How a Zeeman field on F6 polarizes the rest of 5-fluorouracil

5-Fluorouracil, C₄H₃FN₂O₂, has the SMILES O=c1[nH]cc(F)c(=O)[nH]1, whose order numbers its heavy atoms. It is held planar, with these (y, z) in Å: O1 (0.61, −2.61), C2 (0.32, −1.43), N3 (−0.99, −0.96), C4 (−1.33, 0.38), C5 (−0.37, 1.33), F6 (−0.69, 2.64), C7 (1.05, 0.99), O8 (1.98, 1.78), N9 (1.26, −0.40). Hydrogens lie on the outer bisectors, with N–H = 1.01 Å and C–H = 1.09 Å. Ĥ is the Coulomb Hamiltonian of 12 π electrons (54 more are frozen) in 9 orbitals: π₁² π₂² π₃² π₄² π₅² π₆² of Hartree–Fock (RHF) in cc-pVDZ, and the 3 virtual π combinations closest to the STO-3G space. Its rounded integrals define a finite-basis problem, not the continuum one. Energies are in Eh, with totals counted from E(RHF) = −511.342 Eh. The Fock levels are π₁ −0.715 (71% on F6), π₂ −0.665 (25% on C2), π₃ −0.576 (32% on O8), π₄ −0.526 (26% each on N3 and O1), π₅ −0.441 (47% on N9), π₆ −0.367 (36% on C5), π₇ 0.163 (38% on C4), π₈ 0.233 (47% on C2) and π₉ 0.373 (27% on C7). Percentages are uncertified weights of orbitals on atoms and, below, of vectors in excitations i → a of the RHF determinant (only the largest are listed).

ψ is the lowest of 2520 ¹A′ states (in Cs), with energy E₀. Let O_b be the π spin S_z on atom b, in Löwdin-orthogonalized projections of the valence STO-3G functions. Adding −εO_a to Ĥ, where a is F6, changes ⟨O_b⟩ by εR_b to first order. Bound R_b, first when b is O8. Bounds are rounded outwards. Widths are taken from the printed bounds; other table entries, intermediate steps and diagnostics use unrounded values.

As an exception, the self-response's ratio to the uncoupled one comes from the printed numbers. Its range is rounded outwards.

R_b = 2⟨f|K⁻¹|g⟩, where K = Ĥ − E₀, and f and g are O_aψ and O_bψ, both triplets. An untimed diagonalization, then verified, supplies ψ and the gap in K ⪰ Δ for each symmetry in which f has a part:
symmetry | states | lowest state | Δ | f consists of | ‖f‖ | ‖g‖ | ⟨f, g⟩
³A′ | 3402 | 75% π₆ → π₇ | 0.193 | 27% π₁ → π₉ and 25% π₁ → π₇ | 0.1114 | 0.367 | 0.0002

For any x and y, with residuals r = f − Kx and s = g − Ky, J = ⟨f, y⟩ + ⟨x, s⟩ is off by ⟨r|K⁻¹|s⟩. As ‖2K⁻¹ − 1/Δ‖ ≤ 1/Δ, R_b lies in 2J + (⟨r, s⟩ ± ‖r‖‖s‖)/Δ (Barnsley–Robinson). With x = y = 0 this is (0.0002404 ± 0.1114×0.3670)/0.193 ≈ [−0.22, 0.22]. Taking x = f/ω, with f's mean excitation energy ω = 0.649, and y likewise, gives 0.0027 + (0.0002699 ± 0.02373×0.09995)/0.193 ≈ [−0.009, 0.017]. Later rows make J stationary in larger spaces: the span of O_cψ over all atoms c, or excitations of the determinant. Widths are relative to the uncertified R_b = 0.00707.
x and y | dimension | ms | 2J | centre shift | ± | R_b | relative width | R_a
x = y = 0 | 0 | 70 | 0 | 0.001 | 0.212 | [−0.22, 0.22] | 6220% | [0.00, 0.13]
x ∝ f, y ∝ g | 1 | 110 | 0.0027 | 0.0014 | 0.0123 | [−0.009, 0.017] | 368% | [0.0382, 0.0441]
span of all O_cψ | 8 | 94 | 0.0068 | 0.0003 | 0.0068 | [0.000, 0.014] | 198% | [0.0406, 0.0441]
singles | 18 | 140 | 0.005 | 0.005 | 0.111 | [−0.11, 0.13] | 3390% | [0.035, 0.081]
up to doubles | 216 | 150 | 0.005 | 0.006 | 0.097 | [−0.09, 0.11] | 2830% | [0.037, 0.074]
up to triples | 1026 | 180 | 0.007 | 0.0002 | 0.006 | [0.001, 0.014] | 184% | [0.0414, 0.0439]
up to quadruples | 2331 | 430 | 0.00702 | 0.0003 | 0.00313 | [0.0041, 0.0105] | 91% | [0.04160, 0.04256]
up to quintuples | 3213 | 820 | 0.0070706 | −0.0000011 | 0.0000113 | [0.007058, 0.007081] | 0.33% | [0.041665, 0.041682]

The 8 vectors made from the correlated ψ give an interval 14 times narrower than the 216 excitations of the determinant.

For all atoms, beside the uncertified sum over uncoupled RHF orbitals:
b | bonds from F6 | ⟨f, g⟩ | uncoupled | x ∝ f, y ∝ g | span of all O_cψ | up to quintuples | first of all the trial spaces to fix the sign
F6 | 0 | 0.0124 | 0.026 | [0.0382, 0.0441] | [0.0406, 0.0441] | [0.041665, 0.041682] | x ∝ f, y ∝ g
C5 | 1 | −0.0041 | −3×10⁻⁵ | [0.002, 0.060] | [0.032, 0.059] | [0.045408, 0.045453] | x ∝ f, y ∝ g
C4 | 2 | −0.0073 | −0.021 | [−0.095, −0.048] | [−0.094, −0.067] | [−0.079836, −0.079788] | x ∝ f, y ∝ g
C7 | 2 | −0.0006 | −0.001 | [−0.018, 0.016] | [−0.011, 0.004] | [−0.003662, −0.003638] | up to quadruples
N3 | 3 | −0.0004 | −0.002 | [−0.014, 0.006] | [−0.013, 0.001] | [−0.006414, −0.006383] | up to triples
O8 | 3 | 0.0002 | 0.0002 | [−0.009, 0.017] | [0.000, 0.014] | [0.007058, 0.007081] | up to triples
N9 | 3 | 0.0001 | 0.0001 | [−0.009, 0.011] | [−0.005, 0.009] | [0.001459, 0.001483] | up to quintuples
C2 | 4 | −0.0002 | −0.001 | [−0.014, 0.010] | [−0.007, 0.004] | [−0.001631, −0.001603] | up to quintuples
O1 | 5 | −0.0002 | −0.001 | [−0.012, 0.006] | [−0.0085, 0.0000] | [−0.004183, −0.004153] | up to quadruples

Alternation of the sign with the number of bonds provably fails at C5, C4, C7, O8, N9 and C2. By the best bounds on R_a, the self-response is 1.60 to 1.61 times the uncoupled one.